Heisenberg network of six spins with a staggered mode

With Pauli matrices X, Y, Z, and no cut-off on the quanta, whose energy is the unit,
H = h + a†a + gV(a + a†), g = 0.3,
h = X₁X₂ + Y₁Y₂ + Z₁Z₂ + X₁X₃ + Y₁Y₃ + Z₁Z₃ + X₁X₄ + Y₁Y₄ + Z₁Z₄ + X₂X₃ + Y₂Y₃ + Z₂Z₃ + X₂X₄ + Y₂Y₄ + Z₂Z₄ + X₂X₅ + Y₂Y₅ + Z₂Z₅ + X₂X₆ + Y₂Y₆ + Z₂Z₆ + X₃X₄ + Y₃Y₄ + Z₃Z₄ + X₄X₅ + Y₄Y₅ + Z₄Z₅ + X₄X₆ + Y₄Y₆ + Z₄Z₆ + X₅X₆ + Y₅Y₆ + Z₅Z₆,
V = Z₁ − Z₂ − Z₃ − Z₄ + Z₅ + Z₆.
Enclose the lowest energy E.

Bounds, which may include a small safety margin, are rounded outwards (lower ones down, upper ones up). Gaps come from the printed numbers.

h has the lowest level −9.000. With |A|² = A†A, dropping |a + gV|² leaves h − 0.09V² ≥ −10.591, where
V² = 6 − 2(Z₁Z₂ + Z₁Z₃ + Z₁Z₄ − Z₁Z₅ − Z₁Z₆ − Z₂Z₃ − Z₂Z₄ + Z₂Z₅ + Z₂Z₆ − Z₃Z₄ + Z₃Z₅ + Z₃Z₆ + Z₄Z₅ + Z₄Z₆ − Z₅Z₆).
The bound ignores the commutators
C = [h, V] = 4i(X₁Y₂ − Y₁X₂ + X₁Y₃ − Y₁X₃ + X₁Y₄ − Y₁X₄ − X₂Y₅ + Y₂X₅ − X₂Y₆ + Y₂X₆ − X₄Y₅ + Y₄X₅ − X₄Y₆ + Y₄X₆),
D = [V, C] = −16(X₁X₂ + Y₁Y₂ + X₁X₃ + Y₁Y₃ + X₁X₄ + Y₁Y₄ + X₂X₅ + Y₂Y₅ + X₂X₆ + Y₂Y₆ + X₄X₅ + Y₄Y₅ + X₄X₆ + Y₄Y₆),
C†C = 224 − 32(Z₁Z₂ + Z₁Z₃ + Z₁Z₄ − X₂X₃ − Y₂Y₃ + Z₂Z₅ + Z₂Z₆ − X₃X₄ − Y₃Y₄ + Z₄Z₅ + Z₄Z₆) + 64(X₁X₅ + Y₁Y₅ + X₁X₆ + Y₁Y₆ + X₅X₆ + Y₅Y₆) + 96(X₂X₄ + Y₂Y₄) − 32(X₁X₂Y₃Y₅ − X₁Y₂Y₃X₅ − Y₁X₂X₃Y₅ + Y₁Y₂X₃X₅ + X₁X₂Y₃Y₆ − X₁Y₂Y₃X₆ − Y₁X₂X₃Y₆ + Y₁Y₂X₃X₆ + X₁X₂Y₄Y₅ + X₁Y₂X₄Y₅ + Y₁X₂Y₄X₅ + Y₁Y₂X₄X₅ + X₁X₂Y₄Y₆ + X₁Y₂X₄Y₆ + Y₁X₂Y₄X₆ + Y₁Y₂X₄X₆ + X₁Y₃X₄Y₅ − X₁Y₃Y₄X₅ − Y₁X₃X₄Y₅ + Y₁X₃Y₄X₅ + X₁Y₃X₄Y₆ − X₁Y₃Y₄X₆ − Y₁X₃X₄Y₆ + Y₁X₃Y₄X₆ + X₂Y₄X₅Y₆ + X₂Y₄Y₅X₆ + Y₂X₄X₅Y₆ + Y₂X₄Y₅X₆) + 64(X₁Y₂Y₄X₅ + Y₁X₂X₄Y₅ + X₁Y₂Y₄X₆ + Y₁X₂X₄Y₆ + X₂X₄Y₅Y₆ + Y₂Y₄X₅X₆).

Eigenstates have ⟨[H, Va]⟩ = ⟨(C − V)a − gV²⟩ = 0. Adding cg times this and its adjoint turns the square into |a + g(1 − c)V − gcC|², and leaves h − g²[(1 + c²)V² − c(1 − c)D + c²C†C]. Its lowest level, a lower bound on E for any c, is at least −10.180 at c = 0.05, −9.959 at 0.1, −9.951 at 0.15, −10.595 at 0.2 and −12.000 at 0.25 (near the best of eleven values tried, 10 ms in all). For c = 0.15 the operator is
h − 0.092025V² + 0.011475D − 0.002025C†C.

The adiabatic bound works with the coordinate q = (a + a†)/2 instead. The zero-point energy of an oscillator of frequency κ gives a†a ≥ (1 − κ²)q² − (1 − κ)/2, and what is left can be minimized at each q. The lowest level of h + 0.6qV is concave in q, so it lies above its chords, and its slope is at most 3.6 in size. At q = 0, ±0.4, …, ±2.4 it is at least −9.001, −9.64, −10.342, −11.091, −12.025, −13.119, −14.281. With κ = 0.25 the worst piece is −8.844 − 1.8725q + 0.9375q² − 0.375, at q ≈ 0.999, so E ≥ −10.155. A finer and wider grid gives −10.149 at κ = 0.25, and a coherent state at q = 0.9 gives E ≤ −9.715.

Ritz gives −9.458 with 1 quantum, −9.642 with 2, −9.7387 with 4 and −9.7476305 with 8. From below, E ≥ x if every 64×64 pivot Fₙ = h + n − x − (n + 1)g²VFₙ₊₁⁻¹V is positive, where a completed square shows Fₙ ≥ n/2 for large n. With that and Ritz at 27 quanta, E is in [−9.7476388, −9.7476387] (80 ms). Relative to the shift from h's level (≈ 0.748) the gaps are 113% (square), 27% (commutator) and 54% (adiabatic).

uncertified means | h | V² | D | C†C
lowest level at c = 0 | −8.72 | 20.75 | 112.80 | 270.86
at c = 0.15 | −8.79 | 13.05 | 62.02 | 329.70
Ritz state, with ⟨a†a⟩ ≈ 0.84 | −8.85 | 12.84 | 65.41 | 314.08

As g varies, with the lower bounds on the left:
g | square | commutator (c) | adiabatic (κ) | E | coherent state
0.075 | −9.084 | −9.044 (0.1) | −9.203 (0.8) | [−9.040, −9.039] | −9.035
0.15 | −9.347 | −9.182 (0.1) | −9.444 (0.6) | [−9.164, −9.163] | −9.150
0.225 | −9.827 | −9.456 (0.1) | −9.747 (0.4) | [−9.390, −9.389] | −9.365
0.3 | −10.591 | −9.951 (0.15) | −10.149 (0.25) | [−9.748, −9.747] | −9.715
0.45 | −13.308 | −12.608 (0.05) | −12.750 (0.05) | [−12.301, −12.300] | −12.259
0.6 | −17.981 | −17.315 (0.05) | −17.732 (0) | [−17.248, −17.247] | −17.229